Moment hierarchy for a compass-type model on a 1/2-depleted body-centred cubic lattice

Spins 1/2 with Pauli matrices σ = (X, Y, Z) sit on an infinite body-centred cubic lattice with 1/2 of its sites removed. Its 3D cell has four sites (A1 to A4), and A2(1,0,0) is A2 shifted by (1,0,0) cells. Each cell's eight bonds are equivalent, with K = 1: x-bonds A1–A2(1,0,0), A1–A3(1,1,1), A2–A4(0,1,0), A3–A4(0,0,−1); y-bonds A1–A2, A1–A3, A2–A4, A3–A4.
H = Σ K σᵞᵢσᵞⱼ counts each bond once. Here γ is the bond's own axis. Bound the ground-state energy per site, e.

Bounds are rounded outwards (lower ones down, upper ones up). Gaps and percentages come from the printed numbers.

Let k be the mean of ⟨σᵞσᵞ⟩ over the bonds. Then e = 2k. A symmetry that permutes the bonds' axes permutes X, Y and Z with them, by a rotation that includes time reversal if the permutation is odd. Squares give a first bound. Products are symmetrized, so that anticommuting strings cancel, and a string outside H is bounded by ±1.
Call A1 site 0 and A2(1,0,0), A3(1,1,1), A2, A3 sites 1 to 4, with T₁ = X₀X₁+X₀X₂+Y₀Y₃+Y₀Y₄. For V = 2.8 + T₁,
  0 ≤ V² = 7.84 + 5.6 T₁ + T₁².
On average T₁ = 4k and T₁² ≤ 8, so 22.4 k ≥ −15.84.
Multiplying by 5/56 gives e ≥ −1.4143.

Any state bounds e from above. These repeat a unit along the given cell vectors, perhaps with commuting or disjoint gates on top, so that interval arithmetic can evaluate them on the infinite lattice.
optimized unit | repeated by | e ≤
four unentangled spins | (1,0,0) (0,1,0) (0,0,1) | −1 + 10⁻⁶
four spins with 8 commuting gates exp(−iθSᶻSᶻ), one a bond, in local axes | (1,0,0) (0,1,0) (0,0,1) | −1.1211
one 16-site cluster | (1,2,1) (1,0,1) (1,0,−1) | −1.1442
one 16-site cluster joined by four 4-site gates | (1,1,2) (1,1,0) (1,−1,0) | −1.1448

The matrix ⟨P†Q⟩ over any list of operators is positive semidefinite in every state. A ground state averaged over symmetries keeps its energy, so entries can be equated under translations and 16 point operations, and many vanish or coincide by spin symmetries and time reversal. Optimizing over the remaining entries, or moments, is a semidefinite program, whose dual certificate is verified in interval arithmetic. The list is centred on A1, with 1 included, and reach is the sum of an operator's sites' distances from the centre, in bonds. For example, with A1, A2(1,0,0), A2, A3(1,1,1) as sites 0 to 3, the matrix's real part includes
P \ Q | X₀ | X₁ | X₃ | iZ₀Y₂
X₀ | 1 | k | k | k
X₁ | k | 1 | ⟨X₁X₃⟩ | 0
X₃ | k | ⟨X₁X₃⟩ | 1 | 0
iZ₀Y₂ | k | 0 | 0 | 1

rung | operators added (how many) | moments | e ≥ | relative gap to −1.1448 | seconds
1 | X, Y, Z to reach 1 (15); H's own bond strings to reach 1 (4) | 2 | −1.4143 | 24% | <0.1
2 | X, Y, Z to reach 6 (777); H's own bond strings to reach 9 (220) | 494 | −1.4143 | 24% | 1
3 | other Pauli strings on bonds to reach 11 (3200) | 499 | −1.2495 | 9.1% | 0.9
4 | products of spins two steps apart to reach 6 (1458) | 791 | −1.2360 | 8.0% | 2
5 | three-spin products to reach 5 (864) | 857 | −1.1925 | 4.2% | 3
6 | products of spins two steps apart to reach 10 (6498); three-spin products to reach 10 (5346) | 1829 | −1.1913 | 4.1% | 21
Three-spin products live on connected triples.

Starting from rung 5's −1.1925, each group of operators is either dropped or extended by one shell, and the extensions' gains were used to choose rung 6:
operators | e ≥ if dropped | next reach (how many) | moments | e ≥ if extended
X, Y, Z | −1.1953 | not run | – | –
H's own bond strings | −1.2000 | 11 (400) | 1351 | −1.1922
other Pauli strings on bonds | −1.1963 | not run | – | –
products of spins two steps apart | −1.2012 | 8 (3348) | 1031 | −1.1921
three-spin products | −1.2360 | 6 (1728) | 1060 | −1.1921
Dropping three-spin products costs most, 0.0435 or 91% of that rung's gap. Adding other Pauli strings on bonds gained 0.1648 at first, but only 0.0038 of that is lost by dropping them now.

Rung 6 raises the −1.4143 worked out above to −1.1913, with a separate certificate that isn't printed. So −1.1913 ≤ e ≤ −1.1448, which is 0.1448 to 0.1913 below the unentangled state's −1. Diagonalizing 16 sites with periods (1,2,1) (1,0,1) (1,0,−1) gives an uncertified −1.1883.